Exactly solvable pieces for the spin-1/2 Heisenberg model on a bond-depleted face-centred cubic lattice, J = (1, 1, 2/3)

Spins 1/2 sit on an infinite face-centred cubic lattice with 1/4 of its bonds removed. Its 3D cell has four sites (A1 to A3, B), and A2(1,0,−1) is A2 shifted by (1,0,−1) cells. Each cell's 18 bonds form three symmetry classes:
class 1, J₁ = 1: A1–A2, A1–A2(1,0,−1), A1–A3, A1–A3(1,−1,0), A2–A3, A2–A3(0,−1,1) (making sheets)
class 2, J₂ = 1: A1–B, A1–B(0,−1,−1), A2–B, A2–B(−1,−1,0), A3–B, A3–B(−1,0,−1) (making separate nets)
class 3, J₃ = 2/3: A1–A2(1,0,0), A1–A2(0,0,−1), A1–A3(1,0,0), A1–A3(0,−1,0), A2–A3(0,−1,0), A2–A3(0,0,1) (making a connected net)
H = Σ J Sᵢ·Sⱼ counts each bond once, with ħ = 1. Bound the ground-state energy per site, e.

Decimal bounds are rounded outwards (lower ones down, upper ones up). Gaps and percentages come from the printed numbers.

Let cₖ be the mean of ⟨S·S⟩ over class k. The classes have 3/2, 3/2 and 3/2 bonds per site, so e = (3/2)c₁ + (3/2)c₂ + c₃. An operator inequality on a small piece, averaged over its symmetry copies, constrains c₁, c₂ and c₃ in any state. Minimizing e under such constraints gives a lower bound. A piece's sites are numbered as listed, and a sum of spins shares its letter with its quantum number.

Single bonds allow −3/4 ≤ c₁, c₂, c₃ ≤ 1/4, so e ≥ −3, with the optimum c = (−3/4, −3/4, −3/4).

Stars.
(a) On the six-arm star {B, A1, A2, A3, A1(0,1,1), A2(1,1,0), A3(1,0,1)}, K = S₂+…+S₇ and T = S₁+K give S₁·K = (1/2)T(T+1) − (1/2)K(K+1) − 3/8, with minimum −2 at (K, T) = (3, 5/2) (next −3/2 at (2, 3/2), then −1 at (1, 1/2)). Its six bonds of class 2 give 6c₂ ≥ −2, which the last optimum's −9/2 violates.
(b) The six-arm star {A1, A2, A3, B, A2(1,0,−1), A3(1,−1,0), B(0,−1,−1)} has the levels of (a). Its bonds 1–2, 1–3, 1–5, 1–6 (class 1) and 1–4, 1–7 (class 2) give 4c₁ + 2c₂ ≥ −2, which the last optimum's −9/2 violates.
(c) On the ten-arm star {A1, A2, A3, B, A2(1,0,0), A2(0,0,−1), A3(1,0,0), A3(0,−1,0), A2(1,0,−1), A3(1,−1,0), B(0,−1,−1)}, K = S₂+…+S₁₁ and T = S₁+K give S₁·K = (1/2)T(T+1) − (1/2)K(K+1) − 3/8, with minimum −3 at (K, T) = (5, 9/2) (next −5/2 at (4, 7/2), then −2 at (3, 5/2)). Its bonds 1–2, 1–3, 1–9, 1–10 (class 1), 1–4, 1–11 (class 2) and 1–5, 1–6, 1–7, 1–8 (class 3) give 4c₁ + 2c₂ + 4c₃ ≥ −3, which the last optimum's −15/2 violates.
By (a), (b) and (c), e = (1/8)(6c₂) + (1/8)(4c₁ + 2c₂) + (1/4)(4c₁ + 2c₂ + 4c₃) ≥ −1/4 − 1/4 − 3/4 = −5/4, now at c = (−1/3, −1/3, −1/4).

Simplices.
(d) On the triangle {A1, A2, A3(0,−1,0)}, T = S₁+S₂+S₃ gives S₁·S₂ + S₁·S₃ + S₂·S₃ = (1/2)T(T+1) − 9/8, with minimum −3/4 at T = 1/2 (next 3/4 at 3/2). Its bonds 1–2 (class 1) and 1–3, 2–3 (class 3) give c₁ + 2c₃ ≥ −3/4, which the last optimum's −5/6 violates.
(e) The triangle {A1, A2, A3} has the levels of (d). Its three bonds of class 1 give 3c₁ ≥ −3/4, which the last optimum's −1 violates.
(f) The triangle {A1, A3, B} has the levels of (d). Its bonds 1–2 (class 1) and 1–3, 2–3 (class 2) give c₁ + 2c₂ ≥ −3/4, which the last optimum's −1 violates.
By (d), (e) and (f), e = (1/2)(c₁ + 2c₃) + (1/12)(3c₁) + (3/4)(c₁ + 2c₂) ≥ −3/8 − 1/16 − 9/16 = −1, now at c = (−1/4, −1/4, −1/4).

Complete multipartite pieces gain nothing, as c = (−1/4, −1/4, −1/4) still satisfies all 4 inequalities kept for these pieces, which aren't listed here.

Pieces with weighted inner bonds.
(g) On the 7-site piece {A1, A2, A3, B, A2(1,0,−1), A3(1,−1,0), B(0,−1,−1)}, K = S₂+S₃+S₄, L = S₅+S₆+S₇, M = K+L and T = S₁+M give 3S₁·M + S₅·S₆ + S₅·S₇ + S₆·S₇ + S₂·S₃ + S₂·S₄ + S₃·S₄ = (3/2)T(T+1) − (3/2)M(M+1) + (1/2)L(L+1) + (1/2)K(K+1) − 27/8, with minimum −9/2 at (K, L, M, T) = (1/2, 1/2, 1, 1/2), (1/2, 3/2, 2, 3/2) and (3/2, 3/2, 3, 5/2) (next −3 at (1/2, 3/2, 1, 1/2) and (3/2, 3/2, 2, 3/2)), up to swapping like groups of sites. Its six class-1 and six class-2 bonds, counted with their weights, give 14c₁ + 10c₂ ≥ −9/2, which the last optimum's −6 violates.
(h) The 7-site piece {B, A1, A2, A3, A1(0,1,1), A2(1,1,0), A3(1,0,1)} has the levels of (g). Its six class-1 and six class-2 bonds, counted with their weights, give 6c₁ + 18c₂ ≥ −9/2, which the last optimum's −6 violates.
(i) On the four-triangle windmill {A1, A2, A3(0,−1,0), A3, A2(0,0,−1), A2(1,0,0), A3(1,−1,0), A3(1,0,0), A2(1,0,−1)}, K = S₂+S₃, L = S₄+S₅, M = S₆+S₇, N = S₈+S₉, P = K+L+M+N and T = S₁+P give 2S₁·P + S₈·S₉ + S₆·S₇ + S₄·S₅ + S₂·S₃ = T(T+1) − P(P+1) + (1/2)N(N+1) + (1/2)M(M+1) + (1/2)L(L+1) + (1/2)K(K+1) − 15/4, with minimum −4 at (K, L, M, N, P, T) = (0, 0, 0, 1, 1, 1/2), (0, 0, 1, 1, 2, 3/2), (0, 1, 1, 1, 3, 5/2) and (1, 1, 1, 1, 4, 7/2) (next −3), up to swapping like groups of sites. Its four class-1 and eight class-3 bonds, counted with their weights, give 8c₁ + 12c₃ ≥ −4, which the last optimum's −5 violates.
By (g), (h) and (i), e = (1/32)(14c₁ + 10c₂) + (19/288)(6c₁ + 18c₂) + (1/12)(8c₁ + 12c₃) ≥ −9/64 − 19/64 − 1/3 = −37/48, now at c = (−3/16, −3/16, −5/24).

Trial states give upper bounds.
Point the spins in a plane, with A1 at 0°, A2 at 0°, A3 at 120°, B at 210°, and turn them by 90°, 330° and 90° per cell along the three axes. Then c₁ = (1/12)cos 0° + (1/6)cos 120°, c₂ = (1/12)cos 90° + (1/6)cos 150° and c₃ = (1/12)cos 90° + (1/6)cos 150°, so e ≤ −0.3608.
Put A3 and B down and A1 and A2 up in every cell. Then 4 of 6, 4 of 6 and 4 of 6 bonds are antiparallel, so c = (−1/12, −1/12, −1/12) and e ≤ −1/3 < −0.3333.
On each antiparallel bond, with i up and j down, now apply exp(−2iθ SˣᵢSʸⱼ), and write s = sin θ, u = cos θ. These gates commute, and a partner of spin S shortens a site's mean spin by u^(2S). Summing 2S over a site's partners gives m = 6 (A1, A2), 8 (A3) and 4 (B). With g = uᵐ⁻¹, a gated bond's ⟨S·S⟩ is multiplied by gᵢgⱼ + s(gᵢ + gⱼ), and any other's by u^(2S) for each partner that its ends don't share:
  c₁ = (1/12)u⁶ − (1/6)u¹² − (1/6)su⁵ − (1/6)su⁷
  c₂ = −(1/12)u⁸ − (1/6)su³ − (1/6)su⁵
  c₃ = (1/12)u⁸ − (1/6)u¹² − (1/6)su⁵ − (1/6)su⁷
At s = 0.24, c ≈ (−0.1140, −0.1368, −0.1180) and e ≤ −0.4942.
Or isolate the bonds {A1, A2} and {A3, B}, repeated in every cell. Rotation-averaged ground states make all other bonds vanish. So e ≤ (−2 × 3/4)/4 = −3/8 = −0.375.

Each row keeps the pieces above it, except in the last column. Gaps run from the exact fractions above to the −0.4942 of the gated state, relative to its magnitude.
pieces added | inequalities kept for these pieces (the strongest for each left side) | e ≥ | gap | e ≥ from these and single bonds
single bonds | 6 | −3.0000 | 507% | −3.0000
stars | 21 | −1.2500 | 153% | −1.2500
simplices | 4 | −1.0000 | 102% | −1.0000
complete multipartite pieces | 4 | −1.0000 | 102% | −1.7500
pieces with weighted inner bonds | 126 | −0.7709 | 56% | −0.7709
The last column also rests on:
  2c₁ + 2c₂ ≥ −2, from equal weights on the square {A1, A2, A3, B} (opposite corners first)
  2c₁ + 2c₂ + 2c₃ ≥ −5/2, from equal weights on the complete bipartite graph of 2 + 3 sites {A1, A2, A3, B, A3(0,−1,0)}
  for complete multipartite pieces, e = (1/4)(2c₁ + 2c₂) + (1/2)(2c₁ + 2c₂ + 2c₃) ≥ −1/2 − 5/4 = −7/4
Of the inequalities kept in all rows together, 144 aren't printed above, as no bound in the table needs them.

So −0.7709 ≤ e ≤ −0.4942. The gated state leaves slack 1.5360 in (g), 1.3536 in (h) and 1.6720 in (i). Multiplied by 1/32, 19/288 and 1/12, that is 17.3%, 32.3% and 50.4% of the gap of 0.2767. With e ≤ −0.4942, single bonds and the lettered inequalities force c₁ ≥ −0.250; −0.334 ≤ c₂ ≤ 0.032; −0.500 ≤ c₃ ≤ 0.069.